The 3pσ level of ArH¹⁸⁺ at R = 0.3 bohr

An electron in ℝ³ has H = −½Δ − 18/r_A − 1/r_B in atomic units, with A and B fixed 0.3 apart. In ξ = (r_A+r_B)/0.3 and η = (r_B−r_A)/0.3, 3pσ has axial angular momentum m = 0, one node in ξ and one node in η. We enclose the 3pσ eigenvalue E.

Bounds are rounded outwards (lower ones down, upper ones up). Gaps and percentages come from the printed numbers, unless stated otherwise.

At R = 0 the level is the 3p state of charge 19, at −361/18. 2sσ and 3pσ never cross, so at large R they end at −81/2 (n = 2 on A) and −18 (n = 3 on A), 3pσ with parabolic numbers n₁ = 1, n₂ = 1.

With E = −(200/9)p², 2r_Ar_B(H−E) splits into
X = −∂(ξ²−1)∂ + p²(ξ²−1) − 5.7ξ on ξ > 1 and Y = −∂(1−η²)∂ + p²(1−η²) − 5.1η on |η| < 1.
Let α be X's second eigenvalue, and β Y's second. Both grow with p, and they cancel at the p of 3pσ. So any p and λ with α ≥ λ ≥ −β prove E ≥ −(200/9)p², and the reverse inequalities prove the reverse.

For a lower bound take p = 0.955 and λ = −3.2, and put ν = 5.7/2p = 570/191 and x = 1.91(ξ−1). Expand in Laguerre functions, f = e^(−x/2) Σ cₖLₖ(x). X is the diagonal 3.82(k+1/2) − ν(ν−1) − 5.7, plus D†D with D = x d/dx + x/2 − 379/191. D†D is a sum of squares that link neighbouring k. Dropping the squares that reach k ≥ 3 can only lower X + 3.2. It leaves a diagonal tail ≥ 4.94 and this form, exact in the proof and rounded here:
−6.512c₀² − 2.692c₁² + 1.128c₂² + (1.984c₀ + c₁)² + (0.9843c₁ + 2c₂)².
Gaussian elimination, here and below on the exact form, gives the pivots −2.57 (c₀), 0.807 (c₁), 0.324 (c₂). Each negative one counts an eigenvalue under λ, and with one negative pivot, α ≥ −3.2.

On series Σ (2l+1)uₗPₗ(η) of Legendre polynomials, Y − 3.2 has the form Σ [(2l+1)(l²+l−8.3)uₗ² + 5.1(l+1)(uₗ−uₗ₊₁)² + 0.912025(l+1)(l+2)(uₗ−uₗ₊₂)²/(2l+3)]. Dropping the squares that reach l ≥ 5 leaves a tail ≥ 21.7 and this symmetric 5×5 band matrix:
l | diagonal | to l+1 | to l+2 | pivot
0 | −2.592 | −5.1 | −0.6080 | −2.59
1 | −2.506 | −10.2 | −1.094 | 7.53
2 | 16.17 | −15.3 | −1.563 | 5.55
3 | 62.69 | −20.4 | – | 12.8
4 | 127.3 | – | – | 77.7
With one negative pivot, β ≥ 3.2 and E ≥ −(200/9)(0.955)² ≥ −20.27.

For an upper bound keep every square, but set the coefficients with k ≥ 3 or l ≥ 5 to zero, which can only raise α and β. At p = 0.945, λ = −3.25 and ν = 190/63, X + 3.25 gives
−6.640c₀² − 2.860c₁² + 0.9204c₂² + (2.016c₀ + c₁)² + (1.016c₁ + 2c₂)² + (0.01587c₂)²,
with pivots −2.58 (c₀), 0.750 (c₁), −0.583 (c₂), so α < −3.25. Y − 3.25 gives Σ [(2l+1)(l²+l−8.35)uₗ² + 5.1(l+1)(uₗ−uₗ₊₁)² + 0.893025(l+1)(l+2)(uₗ−uₗ₊₂)²/(2l+3)]:
l | diagonal | to l+1 | to l+2 | pivot
0 | −2.655 | −5.1 | −0.5954 | −2.65
1 | −2.678 | −10.2 | −1.072 | 7.12
2 | 15.88 | −15.3 | −1.531 | 4.49
3 | 64.31 | −20.4 | – | 2.30
4 | 154.7 | – | – | −141
With 2 negative pivots, β < 3.25 and E < −19.84.

Keeping N Laguerre and L Legendre terms, and tuning p, gives these bounds on E. The spreads are the distances between the two bounds on α, and on β, at the true p.
N | L | α spread | β spread | lower | upper | gap/(−E) | time
0 | 0 | – | – | −61.9 | none | – | 8 ms
3 | 3 | 7×10⁻⁷ | 1 | −23.4 | −19.3 | 20% | 7 ms
3 | 5 | 7×10⁻⁷ | 0.01 | −20.056 | −20.016 | 0.20% | 7 ms
3 | 7 | 7×10⁻⁷ | 6×10⁻⁶ | −20.018566 | −20.018543 | 0.00011% | 8 ms
3 | 9 | 7×10⁻⁷ | 5×10⁻¹⁰ | −20.0185461 | −20.0185440 | 1.0×10⁻⁵% | 10 ms
4 | 9 | 3×10⁻⁸ | 5×10⁻¹⁰ | −20.018545378 | −20.018545286 | 4.6×10⁻⁷% | 6 ms
The first row, with no squares, solves 6p + 2.85/p − 8.1225/p² = 8.8. With long cuts but one whole group of squares omitted, the bound is −47.0 without 5.1(1−η) (135% too low), −26.3 without D†D (31% too low) and −22.1 without p²(1−η²) (10% too low).

Uncertified, the eigenfunctions of X and Y for 3pσ have ⟨ξ⟩ = 2.320, ⟨ξ²⟩ = 7.798, ⟨η⟩ = −0.009 and ⟨η²⟩ = 0.321. So ⟨1/r_A⟩ = (20/3)(2.320 − 0.009)/(7.798 − 0.321) = 2.06, ⟨1/r_B⟩ = (20/3)(2.320 + 0.009)/(7.798 − 0.321) = 2.08. Their unrounded values give ⟨−½Δ⟩ = 19.2 and, by the virial theorem, dE/dR = 2.9.

Going through the united atom's n = 3 shell, cuts that reach a gap of 0.01% before rounding give:
level | ξ, η nodes | p | N | L | E
3sσ | 2, 0 | 0.93 | 4 | 6 | [−19.230, −19.228]
3pσ | 1, 1 | 0.95 | 3 | 6 | [−20.020, −20.018]
3pπ | 1, 0 | 0.94 | 4 | 5 | [−19.495, −19.493]
3dσ | 0, 2 | 0.96 | 3 | 7 | [−20.575, −20.574]
3dπ | 0, 1 | 0.95 | 3 | 6 | [−20.095, −20.093]
3dδ | 0, 0 | 0.94 | 2 | 5 | [−19.749, −19.747]
This proves 3dσ < 3dπ < 3pσ < 3dδ < 3pπ < 3sσ.